# What squares of pair operators can't prove: two C–H σ bonds and one lone pair of the molecule CN=[Si](F)NC

The molecule C₂H₇FN₂Si (SMILES CN=[Si](F)NC, with its heavy atoms numbered from the left). Bond lengths in Å: C1–H7, C1–H9 1.09. We keep 6 electrons in 5 localized RHF/6-31G* orbitals, and freeze the other 50. Filled in the mean field: 1 = σ(C1–H7), 2 = σ(C1–H9), 3 = sp(N2). Empty: 4 = σ*(C1–H7), 5 = σ*(C1–H9).

H = Σ h_pq E_pq + ½ Σ (pq|rs) (E_pq E_rs − δ_qr E_ps), where E_pq = a†_p↑ a_q↑ + a†_p↓ a_q↓. It is defined by these rounded integrals, in units of 5 millihartree, with h_pq = h_qp and (pq|rs) = (qp|rs) = (rs|pq). Any others are zero.
h11 = −524, h22 = −524, h33 = −431, h44 = −353, h55 = −353, h12 = −28, h13 = 8, h14 = −48, h15 = −8, h23 = 8, h24 = −8, h25 = −48, h34 = 2, h35 = 2, h45 = −2
(11|11) = 139, (11|22) = 81, (11|33) = 49, (11|44) = 127, (11|55) = 83, (22|22) = 139, (22|33) = 49, (22|44) = 83, (22|55) = 127, (33|33) = 136, (33|44) = 51, (33|55) = 51, (44|44) = 126, (44|55) = 85, (55|55) = 126
(12|12) = 3, (14|14) = 31, (15|15) = 4, (24|24) = 4, (25|25) = 31, (34|34) = 1, (35|35) = 1, (45|45) = 4
(11|12) = 4, (11|15) = 1, (11|23) = −1, (11|24) = 6, (11|25) = 19, (11|34) = −3, (11|35) = −1, (11|45) = 2, (22|12) = 4, (22|13) = −1, (22|14) = 19, (22|15) = 6, (22|24) = 1, (22|34) = −1, (22|35) = −3, (22|45) = 2, (33|12) = −1, (33|14) = 7, (33|15) = −2, (33|24) = −2, (33|25) = 7, (33|34) = 5, (33|35) = 5, (33|45) = −3, (44|12) = 3, (44|14) = −1, (44|15) = 1, (44|23) = −1, (44|24) = 4, (44|25) = 20, (44|34) = −3, (44|35) = −1, (55|12) = 3, (55|13) = −1, (55|14) = 20, (55|15) = 4, (55|24) = 1, (55|25) = −1, (55|34) = −1, (55|35) = −3
(12|14) = 2, (12|15) = 3, (12|24) = 3, (12|25) = 2, (12|45) = 3, (13|14) = −1, (14|15) = 1, (14|24) = −1, (14|25) = 8, (14|45) = −1, (15|24) = 3, (15|25) = −1, (15|45) = 4, (23|25) = −1, (24|25) = 1, (24|45) = 4, (25|45) = −1

Proved bounds are rounded outwards, and gaps and percentages come from the printed numbers. Means, estimates and other approximate numbers below are rounded one at a time, so a list of them can miss its exact total in the last digit, and one that shows as zero may just be small.

A lower bound L on the lowest energy E of 6 electrons is proved by writing H − L as a sum of squares |A|² = A†A, plus terms that vanish for 6 electrons. Suppose that each A is a linear combination of annihilators and products of two annihilators, or is the adjoint of one. These are the D and Q conditions on the two-electron density matrix. How high can L be? It can't exceed the mean of H under any linear rule for taking means that gives 1 the mean 1, those vanishing terms the mean 0, and each such square a nonnegative mean, even if no state has those means. The aim is to build such a rule by hand, with as low an energy as possible, and then to find a square of another type that rules it out.

## How pairs couple

The mean-field determinant Φ = |22200⟩ has the energy −2·524 − 2·524 − 2·431 + 139 + 139 + 136 + 4·81 + 4·49 + 4·49 − 2·3 = −1834. Let P_pp = a_p↓ a_p↑ and P_pq = a_q↓ a_p↑ + a_p↓ a_q↑ remove singlet pairs, and let R_pq = (√2 a_q↑ a_p↑, a_q↓ a_p↑ + a_q↑ a_p↓, √2 a_q↓ a_p↓) remove a triplet pair. Write P12 for P_pq with p = 1 and q = 2, and so on. Each of these operators with p ≠ q is √2 times a normalized one.

H moves a normalized pair from the filled orbitals i, j to the empty orbitals a, b with the amplitude (ia|jb) + (ib|ja) for a singlet and (ia|jb) − (ib|ja) for a triplet, except that each doubly occupied orbital brings a factor 1/√2. Where that factor occurs once, we use 0.7, which keeps the numbers rational and just shrinks that excitation by 1%.

| singlet from | to 44 | to 45 | to 55 |
| --- | --- | --- | --- |
| 11 | 31 | 1.4 | 4 |
| 12 | −1.4 | 11 | −1.4 |
| 13 | 0 | 0 | 0 |
| 22 | 4 | 1.4 | 31 |
| 23 | 0 | 0 | 0 |
| 33 | 1 | 0 | 1 |

| triplet from | to 45 |
| --- | --- |
| 12 | 5 |
| 13 | 0 |
| 23 | 0 |

## A density matrix that no state has

In a real state, each excitation with the amplitude t has to be paid for with a probability t² of being excited. But pair operators can't tell whether several excitations share the same probability. Choose some filled orbitals and as many empty ones, and let Ω be Φ with all the electrons of the first moved into the second. Match the pairs in the first set one-to-one with those in the second, singlets with singlets and triplets with triplets, and let χ be the sum of those pair excitations of Φ, each with the sign that lowers the energy. Then take means with
ρ = (|Φ⟩⟨Φ| + t |χ⟩⟨Φ| + t |Φ⟩⟨χ| + t² |Ω⟩⟨Ω|)/(1 + t²).
With two or more orbitals in each set, this isn't a positive operator. But if A removes two electrons, with the vectors of coefficients x on the chosen filled pairs and y on the chosen empty ones, then |AΦ| ≥ |x|, |AΩ| ≥ |y| and |⟨Aχ|AΦ⟩| ≤ |x||y|. So the mean of |A|² is at least (|x| − t|y|)²/(1 + t²) ≥ 0. The same holds if A adds two, with x and y exchanged, and operators that add or remove one electron don't see χ at all. With v = −⟨χ|H|Φ⟩, which is the sum of the sizes of the matched amplitudes with each triplet counted three times, and Δ for the energy of Ω above Φ, the mean of H lies (2tv − t²Δ)/(1 + t²) below that in Φ. The best t makes this √(Δ²/4 + v²) − Δ/2. Of the choices that empty just one orbital, the table has only the main ones.

| emptied | filled | v for the best matching | Δ | lowering |
| --- | --- | --- | --- | --- |
| 1 | 4 | 31 | 341 | 2.80 |
| 2 | 5 | 31 | 341 | 2.80 |
| 12 | 45 | 31 + 11 + 31 + 3·5 = 88 | 684 | 11.14 |
| 13 | 45 | 31 + 1 = 32 | 867 | 1.18 |
| 23 | 45 | 31 + 1 = 32 | 867 | 1.18 |

The best choice has Ω = |00222⟩ and
χ = (−P44†P11 − 0.5 P45†P12 − P55†P22 − 0.5 R45†·R12) Φ.
The best t is the unrounded lowering divided by v, so take t = 0.13. The mean of H is then −1834 − 11.3204/1.0169 ≤ −1845.13, and no proof from these squares can give a higher L.

For comparison, diagonalizing gives E ≈ −1840.19, and solving the semidefinite program shows that the best such proof gives L ≈ −1846.96 (both computed, not proved). So the true correlation energy is about 6.19, these squares allow 12.96, and ρ accounts for 73% of the difference.

## Looking for a square that it makes negative

The flaw in ρ is that one rare event, Ω, supports many excitations at once. An operator that undoes one electron's excitation can see that, because it meets every pair excitation that this electron is part of. So try squares of A + Σ c B, where A is E_ia, or the spin vector S_ia = ½ a_i† σ a_a with σ the Pauli matrices, and each B is an excitation E_bj or S_bj. Here i and j are among the orbitals that Ω empties, and a and b among those that it fills. Leaving out the factor 1/(1 + t²), the mean of |E_ia|² is 2t², from Ω, that of |E_bj|² is 2, from Φ, and that of E_ia†E_bj is t m, where m = ⟨χ|E_ai E_bj|Φ⟩. Different B have no cross terms. The best coefficients are therefore c = −t m/2, and leave (2 − Σ m²/2) t². For spin vectors, with m = ⟨χ|S_ai·S_bj|Φ⟩, each 2 becomes 1.5.

| A | m | lowest mean, divided by t² |
| --- | --- | --- |
| E14 | −2 with E41, −4 with E52 | −8.00 |
| E25 | −4 with E41, −2 with E52 | −8.00 |

The lowest mean is exactly zero for the other choices of A, which are E15, E24, S14, S15, S24 and S25.

So ρ fails the G condition. Take the square |E14 + 0.13 E41 + 0.26 E52|². Its values in Φ, between Φ and χ, and in Ω are 0.169, −1.3 and 2, so its mean is
(0.169 − 2.6 t + 2 t²)/(1 + t²) ≈ −0.13.
A square can't have a negative mean in any state, so no state, pure or mixed, has the one- and two-electron density matrices of ρ.

## What such squares add to the proof

A square can raise L only if it is negative under every rule that reaches L, and it stays useful in a tight proof only if it is nearly zero in the true ground state. These can pull apart, so beside each of the most negative ones, up to five in all, try the same operators with the coefficients that make it smallest in the ground state. The last column is the rise in the best L when that one square is allowed too (computed, not proved).

| operator to square | mean with ρ | mean in the ground state | rise in L |
| --- | --- | --- | --- |
| E14 + 0.13 E41 + 0.26 E52 | −0.133 | 0.112 | 0.22 |
| E14 + 0.09 E41 + 0.03 E52 | −0.026 | 0.000 | 2.48 |
| E25 + 0.26 E41 + 0.13 E52 | −0.133 | 0.112 | 0.22 |
| E25 + 0.03 E41 + 0.09 E52 | −0.026 | 0.000 | 2.48 |

## Result

It is proved that squares of pair operators alone can't give a bound above −1845.13 for this Hamiltonian, which is about 25 millihartree below the computed E. With all the squares in the last table they would give about −1842.61, and with every square of a one-electron operator (the full G condition) about −1840.38.